Two strictly correlated electrons in an exponential dot with a dome-shaped core

In the continuous plane, two electrons have a density ρ that is the sum of a part ∝ (1 − r²/4)^(3/2) for r < 2, holding 1.2, and a part ∝ exp(−0.4r), holding 0.8. Pairs at distance d repel with w = 1/d. V is the least mean repulsion of any plan, a joint distribution of the two positions with density ρ.

Bounds on the repulsion are rounded outwards (lower ones down, upper ones up). Gaps come from the printed numbers.

The distance is at most r₁ + r₂, with equality on opposite sides of the centre. Its mean is therefore at most ∫rρ ≈ 1.2·0.9817 + 0.8·5 ≈ 5.178, and as w is falling and convex, V ≥ w(∫rρ) ≥ 0.193. Placing the second electron at −r₁ gives V ≤ ∫ρ/(4r) ≤ 0.522. Convexity also makes it best to match small radii with large ones, since swapping partners brings two distances closer together whenever one pair has both larger radii. With N(r) the mean number within r, the optimal plan has N(r₁) = t and N(r₂) = 2 − t, for t uniform in (0, 1). The two radii meet at r = 1.33.

To bound its energy, cut t into K equal slices. Since w is convex, a pair's mean repulsion in a slice is at least w at its mean distance (Jensen), and at most the chord of w there, drawn across all distances that the positions' ranges allow (w at the least, if they are unbounded). For K = 5, with the chords from unrounded radii:
t | inner radius | outer radius | mean distance | repulsion ≥ | ≤
0 to 0.2 | 0 to 0.510 | 6.73 to ∞ | 0.3362 + 9.909 | 0.0976 | 0.1486
0.2 to 0.4 | 0.510 to 0.742 | 4.20 to 6.73 | 0.6306 + 5.350 | 0.1672 | 0.1763
0.4 to 0.6 | 0.742 to 0.939 | 2.40 to 4.20 | 0.8417 + 3.275 | 0.2429 | 0.2578
0.6 to 0.8 | 0.939 to 1.13 | 1.58 to 2.40 | 1.0334 + 1.8427 | 0.3476 | 0.3570
0.8 to 1 | 1.13 to 1.33 | 1.33 to 1.58 | 1.2265 + 1.4457 | 0.3742 | 0.3769

Averaging over the slices, with the last upper bound standing for V in gap/V:
K | V ≥ | V ≤ | gap/V | time
1 | 0.193 | 0.753 | 225% | <0.01 s
2 | 0.236 | 0.344 | 43% | <0.01 s
5 | 0.24590 | 0.26332 | 7.0% | 0.01 s
20 | 0.24819 | 0.24978 | 0.64% | 0.03 s
100 | 0.248407 | 0.248536 | 0.052% | 0.1 s
500 | 0.2484223 | 0.2484359 | 0.0055% | 0.7 s

The dual certificate is the Kantorovich potential u, with u′(r) = w′(r + f), where f is the partner's radius, and u(∞) = 0. Then u(r₁) + u(r₂) − w(d) is greatest on the plan, where it equals 0.525, so V = ∫ρu − 0.525. Uncertified values:
r | N(r) | f | w(r + f) | u(r) | u(f)
0.11 | 0.010 | 16.0 | 0.062 | 0.524 | 0.062
0.25 | 0.050 | 11.176 | 0.088 | 0.524 | 0.089
0.44 | 0.151 | 7.68 | 0.123 | 0.522 | 0.126
0.63 | 0.297 | 5.33 | 0.168 | 0.518 | 0.175
0.79 | 0.447 | 3.74 | 0.221 | 0.512 | 0.234
0.94 | 0.601 | 2.39 | 0.300 | 0.502 | 0.323
1.1 | 0.770 | 1.624 | 0.367 | 0.482 | 0.409
1.2 | 0.874 | 1.474 | 0.374 | 0.469 | 0.430
1.4 | 1.064 | 1.26 | 0.376 | 0.440 | 0.460
1.8 | 1.311 | 1.023 | 0.354 | 0.386 | 0.493
4.2 | 1.600 | 0.741 | 0.202 | 0.213 | 0.514
7.7 | 1.850 | 0.438 | 0.123 | 0.126 | 0.522